Weighted cluster bounds for the t–J model on a chain with triangles and four sites per cell at n = 3/4

Spin-½ electrons move on an infinite one-dimensional lattice with sites A, B, C and D in each cell, and the operators c are projected so that no site is doubly occupied. Each cell's bonds, with the far end's cell offset in brackets, are of four types:
  α: A–B, B–C
  β: A–C
  γ: A–D, C–D
  δ: D–D(1)
Coordination numbers are 3 for A and C, 2 for B, and 4 for D.

  H = Σ_bonds [−t T_ij + J(S_i·S_j − (1/4) n_i n_j)],

with T_ij = Σ_σ (c†_iσ c_jσ + h.c.), n_i = n_i↑ + n_i↓ and S_i the spin at i. Here t = −1 and J = 1. There are n = 3/4 electrons per site, or 3 per cell, and e is the ground-state energy per site. How well do clusters of 2 to 10 sites bound e from below?

Bounds are rounded outwards (lower ones down, upper ones up), and a tiny safety margin can shift even round values. Gaps and percentages come from the printed numbers.

Single bonds. First write H as a sum of two-site operators h.
  α, 2 per cell (1 = A, 2 = B): h = T_12 + S_1·S_2 − 0.25 n_1 n_2. With N = 0 to 2 electrons the lowest levels are 0, −1 and −1.
  β, 1 per cell (1 = A, 2 = C): the same h as α.
  γ, 2 per cell (1 = A, 2 = D): the same h as α.
  δ, 1 per cell (1 = D, 2 = D): the same h as α.
The minima add, so e ≥ [2 × (−1) − 1 + 2 × (−1) − 1]/4 = −1.5000.

Upper bounds come from trial states. Uncorrelated sites, filled at random, have energy −27/128. A Fermi sea with one fixed spin direction on each site (hardly any net spin) gives e ≤ −0.7965. Matrix-product states of bond dimension 16, 40 and 100 give e ≤ −0.9110, −0.9147 and −0.9151. A gap is the distance from a lower bound to −0.9151, relative to the energy −27/128 + 0.9151 ≈ 0.7042 gained over the uncorrelated sites.

Anderson's clusters. Averaging a ground state over the lattice's symmetries keeps its energy and gives equivalent terms equal means. The equivalent sites are A ~ C. So if a cluster operator h has the same total coefficient, for each type of term, as one cell of H − μ Σ n_i, then 4e − 3μ = ⟨h⟩, which is at least the lowest level λ of h over all sectors of particle number and Sᶻ. Each bound has its own best μ, and a cluster's means refer to a mixture of the lowest states of h with the right density. Several clusters (I, II, …) may share h, and then their λ add. In equal sharing, each of them counts once for every symmetric copy that it has per cell. The table gives the lower bound on e when each total is shared equally, and when the shares are optimized. Sites are named by position, so B1 is site B of cell 1.
row | sites | shape | bonds | largest sector | equal weights | optimized | gap | seconds
(a) | A0 B0 C0; A0 D0 D1 | triangle; path | 2α 1β; 1γ 1δ | 6 | −1.2390 | −1.2084 | 42% | <0.1
(b) | A0 B0 C0 D0; A0 C0 D0 D1 | two triangles; triangle, one dangling site | 2α 1β 2γ; 1β 2γ 1δ | 12 | −1.0949 | −1.0581 | 20% | <0.1
(c) | A0 B0 C0 D0 D1 | two triangles, one dangling site | 2α 1β 2γ 1δ | 30 | −1.0109 | −1.0107 | 14% | <0.1
(d) | A0 B0 C0 D0 A1 D1 | two triangles, two dangling sites | 2α 1β 3γ 1δ | 90 | −1.0203 | −0.9976 | 12% | 0.1
(e) | D0 A1 B1 C1 D1 D2 | two triangles, two dangling sites | 2α 1β 2γ 2δ | 90 | −0.9649 | −0.9593 | 6.3% | <0.1
(f) | A0 B0 C0 D0 A1 C1 D1 | three triangles | 2α 2β 4γ 1δ | 210 | −1.0204 | −0.9872 | 10% | 0.3
(g) | A0 D0 A1 B1 C1 D1 D2 | two triangles, three dangling sites | 2α 1β 3γ 2δ | 210 | −1.0043 | −0.9591 | 6.2% | 0.3
(h) | A0 B0 C0 D0 A1 B1 C1 D1 | four triangles | 4α 2β 4γ 1δ | 560 | −0.9872 | −0.9872 | 10% | 0.1
(i) | A0 B0 C0 D0 A1 B1 C1 D1 D2 | four triangles, one dangling site | 4α 2β 4γ 2δ | 1680 | −0.9578 | −0.9416 | 3.8% | 1
(j) | A0 B0 C0 D0 A1 B1 C1 D1 A2 D2 | four triangles, two dangling sites | 4α 2β 5γ 2δ | 4200 | −0.9698 | −0.9407 | 3.6% | 4
(k) | D0 A1 B1 C1 D1 A2 B2 C2 D2 D3 | four triangles, two dangling sites | 4α 2β 4γ 3δ | 4200 | −0.9529 | −0.9328 | 2.5% | 3
With equal weights (d), (f), (g), (h) and (j) each lose to some smaller cluster. Optimized, (i) with 9 sites beats every equal-weight row. At equal size, optimized (g) beats (f) despite having fewer bonds.

Number the sites as listed, from 1. Row (a) has bonds α 12 23, β 13 in I and γ 12, δ 23 in II. Its optimized weights, at μ = 0.67, round to
  h on I = 2(T_12 + T_23)/2 + T_13 + 2(S_1·S_2 + S_2·S_3)/2 + S_1·S_3 − 0.5(n_1 n_2 + n_2 n_3)/2 − 0.25 n_1 n_3 − (n_1 + n_3)/2 − 0.67 n_2.
  h on II = 2 T_12 + T_23 + 2 S_1·S_2 + S_2·S_3 − 0.5 n_1 n_2 − 0.25 n_2 n_3 − 0.34 n_1 − 0.34 n_2 − 0.33 n_3.
With 0, 1, 2, … electrons the lowest levels are about 0.00, −1.62, −3.170, −3.170 on I; 0.00, −2.58, −3.673, −3.38 on II. The proved minima give e ≥ [−3.1701 − 3.6734 + 0.67 × 3]/4 ≥ −1.2084.

Row (c) has bonds α 12 23, β 13, γ 14 34, δ 45. Its optimized weights, at μ = −0.366, round to
  h = 2(T_12 + T_23)/2 + T_13 + 2(T_14 + T_34)/2 + T_45 + 2(S_1·S_2 + S_2·S_3)/2 + S_1·S_3 + 2(S_1·S_4 + S_3·S_4)/2 + S_4·S_5 − 0.5(n_1 n_2 + n_2 n_3)/2 − 0.25 n_1 n_3 − 0.5(n_1 n_4 + n_3 n_4)/2 − 0.25 n_4 n_5 + 0.732(n_1 + n_3)/2 + 0.366 n_2 + 0.23 n_4 + 0.136 n_5.
The levels are about 0.00, −1.50, −2.72, −2.945, −2.945, −1.99. The proved minimum gives e ≥ [−2.9449 − 0.366 × 3]/4 ≥ −1.0108. A separate certificate, not shown, has less rounded coefficients, and its own minimum over all particle numbers gives −1.0107.

Row (d) has bonds α 12 23, β 13, γ 14 34 56, δ 46. Its optimized weights, at μ = −0.21, round to
  h = 2(T_12 + T_23)/2 + T_13 + 1.8(T_14 + T_34)/2 + 0.2 T_56 + T_46 + 2(S_1·S_2 + S_2·S_3)/2 + S_1·S_3 + 1.76(S_1·S_4 + S_3·S_4)/2 + 0.24 S_5·S_6 + S_4·S_6 − 0.5(n_1 n_2 + n_2 n_3)/2 − 0.25 n_1 n_3 − 0.75(n_1 n_4 + n_3 n_4)/2 + 0.25 n_5 n_6 − 0.25 n_4 n_6 + 0.7(n_1 + n_3)/2 − 0.28 n_5 + 0.21 n_2 + 0.37 n_4 − 0.16 n_6.
The levels are about 0.00, −1.45, −2.68, −3.20, −3.361, −3.359, −2.65. The proved minimum gives e ≥ [−3.3614 − 0.21 × 3]/4 ≥ −0.9979. A separate certificate with less rounded coefficients gives −0.9976.

Row (e) has bonds α 23 34, β 24, γ 25 45, δ 15 56. In its certificate, at μ = −0.15, h is the sum over rows of the coefficient times the average of the operators.
operators | equal share | mean at equal shares (uncertified) | optimized coefficient, rounded
n_i on D, total 0.15:
  n_1, n_6 | 2/3 | 0.49 | −0.1
  n_5 | 1/3 | 0.68 | 0.25
The terms that leave no choice add 2(T_23 + T_34)/2 + T_24 + 2(T_25 + T_45)/2 + (T_15 + T_56)/2 + 2(S_2·S_3 + S_3·S_4)/2 − 0.5(n_2 n_3 + n_3 n_4)/2 + S_2·S_4 − 0.25 n_2 n_4 + 2(S_2·S_5 + S_4·S_5)/2 − 0.5(n_2 n_5 + n_4 n_5)/2 + (S_1·S_5 + S_5·S_6)/2 − 0.25(n_1 n_5 + n_5 n_6)/2 + 0.3(n_2 + n_4)/2 + 0.15 n_3.
The levels are about 0.00, −1.50, −2.92, −3.21, −3.388, −3.386, −2.77. The proved minimum gives e ≥ [−3.3880 − 0.15 × 3]/4 = −0.9595. A separate certificate with less rounded coefficients gives −0.9593. Equal weights let ⟨n_5⟩ exceed ⟨n_1⟩ by 0.19, and the optimum brings both to about 0.66.

Reweighting (e) gains 0.0056, or 11% of its gap at equal weights.

The gap 0.0442 of (e) splits among the terms of H by the difference of their uncertified means:
term | coefficient per site | mean in the bound | in the best trial state | part of the gap
T_ij on α bonds | 0.5 | −0.042 | −0.007 | 0.018
T_ij on β bonds | 0.25 | −0.559 | −0.714 | −0.039
T_ij on γ bonds | 0.5 | −0.481 | −0.471 | 0.005
T_ij on δ bonds | 0.25 | −0.468 | −0.279 | 0.047
S_i·S_j on α bonds | 0.5 | −0.401 | −0.405 | −0.002
n_i n_j on α bonds | −0.125 | 0.656 | 0.639 | 0.002
S_i·S_j on β bonds | 0.25 | 0.065 | 0.071 | 0.002
n_i n_j on β bonds | −0.0625 | 0.386 | 0.286 | 0.006
S_i·S_j on γ bonds | 0.5 | −0.045 | −0.023 | 0.011
n_i n_j on γ bonds | −0.125 | 0.385 | 0.389 | −0.001
S_i·S_j on δ bonds | 0.25 | −0.221 | −0.214 | 0.002
n_i n_j on δ bonds | −0.0625 | 0.393 | 0.504 | −0.007

Result: −0.9328 ≤ e ≤ −0.9151, a gap of 2.5%. The lower bound comes from row (k), by a separate certificate that is not shown. The best mean-field energy found, −0.7965, is too high by 0.1186 to 0.1363.